A trapped atom with Weyl spin–orbit coupling

A spin-½ particle in three continuum dimensions has H = ½p² + ½r² + 0.25σ·p − 0.2σ·L, with Pauli matrices σ and ħ = m = 1. Enclose E, the third level of total angular momentum J = 1/2.

Bounds, including intermediate ones, are rounded outwards (lower ones down, upper ones up). Relative gaps and percentages come from the printed numbers.

The oscillator states (n, ℓ) in this sector have ℓ = 0 or 1, and energy 2n + ℓ + 3/2. On them σ·L = 0 and −2. The term in σ·p joins (n, 0) to (n, 1), with the squared element 0.0625(n + 3/2), and (n, 1) to (n + 1, 0), with 0.0625(n + 1). The sector is a chain with energies aᵢ and bonds bᵢ from i to i + 1:
i | n, ℓ | aᵢ | bᵢ²
0 | 0, 0 | 1.5 | 0.09375
1 | 0, 1 | 2.9 | 0.0625
2 | 1, 0 | 3.5 | 5/32
3 | 1, 1 | 4.9 | 0.125
4 | 2, 0 | 5.5 | 7/32
5 | 2, 1 | 6.9 | 0.1875
6 | 3, 0 | 7.5 | 9/32
7 | 3, 1 | 8.9 | 0.25

Cutting the chain gives upper bounds. For lower bounds, Cauchy–Schwarz trades each bond b of the tail for shifts −w and −b²/w of its two sites. If the tail then stays above ε, there are at most as many levels below ε as negative pivots dᵢ = aᵢ − ε − bᵢ²/dᵢ₊₁.

Keep 3 sites, with w alternating between 0.12 and 0.067 from b₂ on. Site 3 becomes 4.9 − 0.067 − (5/32)/0.12 ≥ 3.53, and site 4 becomes 5.5 − 0.12 − 0.125/0.067 ≥ 3.51. Every two sites these rise by 1.5 and 1.1. At ε = 3.49:
  d₂ = 0.01 − 0.12 ≈ −0.110
  d₁ = −0.59 + 0.0625/0.110 ≈ −0.0218
  d₀ = −1.99 + 0.09375/0.0218 ≈ 2.3
With two negative pivots, E ≥ 3.49. The plain cut at ε = 3.60 has
  d₂ = −0.1
  d₁ = −0.7 + 0.0625/0.100 ≈ −0.0750
  d₀ = −2.1 + 0.09375/0.0750 ≈ −0.85
With three negative pivots, E ≤ 3.60.

Keep 6 sites, with w alternating between 0.048 and 0.053 from b₅ on. Site 6 becomes 7.5 − 0.053 − 0.1875/0.048 ≥ 3.5407500, and site 7 becomes 8.9 − 0.048 − (9/32)/0.053 ≥ 3.5453962. Every two sites these rise by 0.70 and 0.82. At ε = 3.4969150:
  d₅ = 3.403085 − 0.048 ≈ 3.355085
  d₄ = 2.003085 − (7/32)/3.355085 ≈ 1.937885
  d₃ = 1.403085 − 0.125/1.937885 ≈ 1.3385817
  d₂ = 0.003085 − (5/32)/1.3385817 ≈ −0.113643026
  d₁ = −0.596915 + 0.0625/0.113643026 ≈ −0.046947244
  d₀ = −1.996915 + 0.09375/0.046947244 ≈ 0.0000073
With two negative pivots, E ≥ 3.4969150. The plain cut at ε = 3.4969171 has
  d₅ = 3.4030829
  d₄ = 2.0030829 − (7/32)/3.403083 ≈ 1.93880295
  d₃ = 1.4030829 − 0.125/1.93880295 ≈ 1.338610128
  d₂ = 0.0030829 − (5/32)/1.338610128 ≈ −0.1136426474
  d₁ = −0.5969171 + 0.0625/0.1136426474 ≈ −0.046947512
  d₀ = −1.9969171 + 0.09375/0.046947512 ≈ −0.0000062
With three negative pivots, E ≤ 3.4969171.

In exact arithmetic, with gaps relative to the oscillator energy 1:
sites | first w | lower | upper | relative gap | seconds
3 | 0.12 | 3.49 | 3.60 | 0.11 | 0.03
4 | 0.065 | 3.4968 | 3.5011 | 0.0043 | 0.03
5 | 0.066 | 3.49691 | 3.49706 | 1.5e-4 | 0.03
6 | 0.048 | 3.4969150 | 3.4969171 | 2.1e-6 | 0.03
8 | 0.042 | 3.49691505068 | 3.49691505090 | 2.2e-10 | 0.03

The eigenstate's weights on sites 0 to 5 are about 0.0037, 0.1588, 0.7682, 0.0670, 0.0022 and 4.3e-5 (uncertified). Second-order perturbation theory from site 2 gives 3.5 + 0.0625/0.6 − (5/32)/1.4 ≈ 3.49256, which is below the best lower bound by 0.44% of 1.

The lowest level at four values of J:
J | without σ·p | lower | upper
1/2 | 1.5 | 1.43464 | 1.43465
3/2 | 2.3 | 2.21569 | 2.21570
5/2 | 3.1 | 3.00345 | 3.00346
7/2 | 3.9 | 3.79483 | 3.79484
Of these, J = 1/2 is the lowest.